Two bosons in a tilted box with a barrier, in one dimension

Two bosons (ħ = m = 1) move in the continuum between hard walls at x = ±3, in the potential v(x) = 0.05x + 0.5χ[−0.25, 0.25], where χ is 1 on its interval and 0 elsewhere. They have the Rydberg-dressed repulsion w(r) = 2/[1 + (r/2)⁶]. E is the lowest level, and E′ the second level.

Bounds, including those on w and one-particle levels, are rounded outwards (lower ones down, upper ones up). Tabulated gaps come from the printed numbers.

The lowest one-particle levels are:
orbital | free wavenumber | energy to first order in v | certified at least
1 | (1/6)π | 0.137 + 0.083 | 0.201
2 | (1/3)π | 0.548 + 0.002 | 0.555
3 | (1/2)π | 1.234 + 0.079 | 1.313
4 | (2/3)π | 2.193 + 0.007 | 2.201
Dropping w gives E ≥ 2 × 0.201 = 0.402, and w ≥ w(6) ≥ 0.002 raises that to 0.404.

A preliminary trial state gives E ≤ 1.25. Bazley's inequality w ≥ P[P(w + c)⁻¹P]⁻¹P − c holds for any projection P and shift c > 0. If P keeps the orbital products with energy under the cutoff 1.25 + c, all others stay at or above 1.25, and a finite matrix gives the bound. For the orbitals (1,1) alone, ⟨w⟩ ≈ 1.537 would become 1/0.6039 − 0.5 ≈ 1.156 at c = 0.5. The cutoff 1.75 keeps (1,1), (1,2), (1,3) and (2,2), where 1/(w + 0.5) ≈ [[0.604, −0.084, −0.215, −0.271], [−0.084, 0.504, 0.131, 0.127], [−0.215, 0.131, 0.778, 0.380], [−0.271, 0.127, 0.380, 0.877]]. From unrounded entries and orbital energies, H becomes [[1.894, 0.134, 0.301, 0.466], [0.134, 2.366, −0.240, −0.161], [0.301, −0.240, 2.722, −0.612], [0.466, −0.161, −0.612, 2.185]], which gives 1.210. The final trial state's main configurations in the first eight orbitals have these uncertified weights.
orbitals | energy | in that matrix's lowest state | in the final trial state
(1,1) | 2 × 0.201 = 0.402 | 0.4089 | 0.4261
(2,2) | 2 × 0.555 = 1.110 | 0.3639 | 0.3476
(1,3) | 0.201 + 1.313 = 1.514 | 0.1680 | 0.1519
(1,2) | 0.201 + 0.555 = 0.756 | 0.0592 | 0.0595
(2,4) | 0.555 + 2.201 = 2.756 | left out | 0.0077
(3,3) | 2 × 1.313 = 2.626 | left out | 0.0044
(4,4) | 2 × 2.201 = 4.402 | left out | 0.0007
all others | – | under 0.0005 | 0.0021

Rayleigh–Ritz gives upper bounds, and gaps are relative to w's effect, 0.842.
c | cutoff | states | lower | upper | gap | time
0.5 | 1.75 | 4 | 1.210 | 1.283 | 8.7% | 20 ms
3 | 4.25 | 11 | 1.2427 | 1.2495 | 0.81% | 20 ms
10 | 11.25 | 30 | 1.243751 | 1.243845 | 0.011% | 20 ms
30 | 31.25 | 87 | 1.2437714 | 1.2437736 | 0.00026% | 30 ms
So 1.2437714 ≤ E ≤ 1.2437736. Even without w, the enclosures of the orbital energies would leave a gap of 6.5×10⁻⁶. The trial state has ⟨w⟩ ≈ 0.368 and largest natural occupations 1.224, 0.769, 0.005, 0.002.

The same method encloses the other states.
state | bound without w | main orbitals and weight | lower | upper | minus E
second level | 0.756 | (1,2), 47% | 2.2488847 | 2.2488911 | [1.0051111, 1.0051197]
third level | 1.110 | (1,1), 35% | 2.4121894 | 2.4121966 | [1.1684158, 1.1684252]

Other repulsions give:
w | E | E′ − E
0.2/[1 + (r/2)⁶] | [0.55069, 0.55071] | [0.37837, 0.37841]
0.5/[1 + (r/2)⁶] | [0.74562, 0.74564] | [0.43188, 0.43191]
1/[1 + (r/2)⁶] | [0.98456, 0.98458] | [0.58401, 0.58404]
3/[1 + (r/2)⁶] | [1.39412, 1.39413] | [1.22497, 1.22500]